Order of two Bloch levels at Γ in a hexagonal lattice with space group P6̄

A particle in the infinite continuum has H = −∇² + V, with

V = 0.6 C₁ − 0.2 C₂ + 0.2 C₃
C₁ = cos z
C₂ = [sin x − sin y − sin(x − y)] cos z
C₃ = sin(2x − y) − sin(x − 2y) − sin(x + y)

The coordinates are the phases bᵢ·r of the cell's reciprocal basis, so ∇² = ∂x² + ∂x∂y + ∂y² + 0.5∂z², with energies in units of ħ²b₁²/2m. Reciprocal vectors G = (h, j, l) have integer entries, and |G|² = h² + hj + j² + 0.5l².

At Bloch vector k = (0, 0, 0), sector A is even under (x, y, z) → (−x + y, −x, −z). Sector B is odd under (−x + y, −x, −z). Bound their lowest levels, E_A and E_B, and Δ = E_B − E_A.

Bounds are rounded outwards (lower ones down, upper ones up). Percentages and bounds on Δ come from the printed numbers.

Term by term V ≥ −(0.6×1 + 0.2×3 + 0.2×3) = −1.8, and subdividing the cell proves V ≥ v = −1.19.

Sector A has symmetrized waves of kinetic energy 0, 0.5, 1, …, of which eight are needed.

function | kinetic energy t | mean square
f₁ = 1 | 0 | 1
f₂ = cos z | 0.5 | 1/2
f₃ = sin x − sin y − sin(x − y) | 1 | 3/2
f₄ = [sin x − sin y − sin(x − y)] cos z | 1.5 | 3/4
f₅ = cos 2z | 2 | 1/2
f₆ = sin(2x − y) − sin(x − 2y) − sin(x + y) | 3 | 3/2
f₇ = [sin x − sin y − sin(x − y)] cos 2z | 3 | 3/4
f₈ = [sin(2x − y) − sin(x − 2y) − sin(x + y)] cos z | 3.5 | 3/4

C₁f₁ = f₂
C₂f₁ = f₄
C₃f₁ = f₆
Vf₁ = 0.6 f₂ − 0.2 f₄ + 0.2 f₆
C₁f₂ = (1/2) f₁ + (1/2) f₅
C₂f₂ = (1/2) f₃ + (1/2) f₇
C₃f₂ = f₈
Vf₂ = 0.3 f₁ − 0.1 f₃ + 0.3 f₅ − 0.1 f₇ + 0.2 f₈

So f₁ has energy θ = 0, and squared couplings (after normalization) w₂ = 0.6²/2 = 0.18, w₄ = 0.2²×(3/4) = 0.03 and w₆ = 0.2²×(3/2) = 0.06. Orthogonal to f₁ and f₂, H ≥ t + v ≥ 1 − 1.19 = −0.19. So E = −0.372 is a lower bound if the Schur complement of H − E on f₁ and f₂ is nonnegative. Each other function lowers that by at most the product of its couplings over t + v − E, which leaves [[a, b], [b, c]], with
a = 0.372 − 0.03/0.682 − 0.06/2.182 ≥ 0.3005
c = 0.436 − 0.015/0.182 − 0.045/1.182 − 0.0075/2.182 − 0.03/2.682 ≥ 0.3008
b = 0.3
As a > 0 and ac ≥ b², E_A ≥ −0.372. From above, f₁ + u f₂ has energy (0.6 u + 0.25 u²)/(1 + 0.5 u²), and u = −0.81 gives E_A ≤ −0.242.

Sector B starts at t = 0.5, 1.5, 1.5, …, of which eight are needed.

function | t | mean square
g₁ = sin z | 0.5 | 1/2
g₂ = [sin x − sin y − sin(x − y)] sin z | 1.5 | 3/4
g₃ = sin 2z | 2 | 1/2
g₄ = [sin x − sin y − sin(x − y)] sin 2z | 3 | 3/4
g₅ = [sin(2x − y) − sin(x − 2y) − sin(x + y)] sin z | 3.5 | 3/4
g₆ = sin 3z | 4.5 | 1/2
g₇ = [sin(2x − y) − sin(x − 2y) − sin(x + y)] sin 2z | 5 | 3/4
g₈ = [sin x − sin y − sin(x − y)] sin 3z | 5.5 | 3/4

C₁g₁ = (1/2) g₃
C₂g₁ = (1/2) g₄
C₃g₁ = g₅
Vg₁ = 0.3 g₃ − 0.1 g₄ + 0.2 g₅
C₁g₃ = (1/2) g₁ + (1/2) g₆
C₂g₃ = (1/2) g₂ + (1/2) g₈
C₃g₃ = g₇
Vg₃ = 0.3 g₁ − 0.1 g₂ + 0.3 g₆ + 0.2 g₇ − 0.1 g₈

Here θ = 0.5, and w₃ = 0.3² = 0.09, w₄ = 0.1²×(3/2) = 0.015 and w₅ = 0.2²×(3/2) = 0.06. Keeping g₁ and g₃, with E = 0.296 below 1.5 − 1.19:
a = 0.204 − 0.015/1.514 − 0.06/2.014 ≥ 0.1643
c = 1.704 − 0.015/0.014 − 0.09/3.014 − 0.06/3.514 − 0.015/4.014 ≥ 0.5818
b = 0.3
As a > 0 and ac ≥ b², E_B ≥ 0.296. From above, g₁ + u g₃ has energy (0.5 + 0.6 u + 2 u²)/(1 + u²), and u = −0.19 gives E_B ≤ 0.443.

So far 0.538 ≤ Δ ≤ 0.815, which already puts A lower. Now let P project on a sector's n functions of least kinetic energy, listed above or not. Ritz's upper bound ignores the rest. Schur's lower bound keeps the couplings to them, but lowers V to −1.19 among them. Aronszajn's lowers W = V + 1.19 ≥ 0 to WP(PWP)⁻¹PW, and also bounds the second level, which Temple's inequality needs.

sector | n | Ritz (upper) | Schur | Aronszajn | Temple | (upper − best lower)/splitting | time
A | 1 | 0.00 | −0.91 | −0.78 | no bound | 109% | 5 ms
A | 4 | −0.248 | −0.360 | −0.333 | −0.509 | 12% | 4 ms
A | 11 | −0.2963 | −0.3060 | −0.3051 | −0.3263 | 1.2% | 6 ms
A | 28 | −0.30294 | −0.30310 | −0.30309 | −0.30414 | 0.021% | 7 ms
A | 62 | −0.30307407 | −0.30307428 | −0.30307428 | −0.30307721 | 2.9×10⁻⁵% | 14 ms
B | 1 | 0.50 | 0.28 | 0.30 | no bound | 28% | 5 ms
B | 3 | 0.50 | 0.28 | 0.31 | 0.17 | 26% | 6 ms
B | 8 | 0.4165 | 0.4131 | 0.4133 | 0.4052 | 0.45% | 5 ms
B | 23 | 0.414091 | 0.414018 | 0.414019 | 0.413499 | 0.010% | 5 ms
B | 55 | 0.41402734 | 0.41402705 | 0.41402705 | 0.41402361 | 4.0×10⁻⁵% | 10 ms

Hence 0.71710112 ≤ Δ ≤ 0.71710162, and A is lower. Among all the levels at this k (uncertified), E_A is band 1 and E_B is band 2.

First-order perturbation theory gives Δ = 0.5. Second order gives 0 − 0.18/0.5 − 0.03/1.5 − 0.06/3 ≈ −0.400000 for A, which is provably too low, by about 14% of |Δ|. For B it gives 0.5 − 0.09/1.5 − 0.015/2.5 − 0.06/3 ≈ 0.414000, which is provably too low, by about 0.0038% of |Δ|.

Against E_A ≈ −0.30307, at n = 11 the Ritz value, −0.29636, is 0.00671 too high and the Schur bound, −0.30600, is 0.00293 too low. The omitted part of the state has mean kinetic energy 3.6 and mean potential −0.1 (uncertified), where the bound assumes −1.19. Giving every omitted function the least of their kinetic energies, 3.5, makes the Schur bound −0.30648, which multiplies its error by 1.2. Using the floor −1.8 instead makes the Schur bound −0.30896, which multiplies its error by 2.0.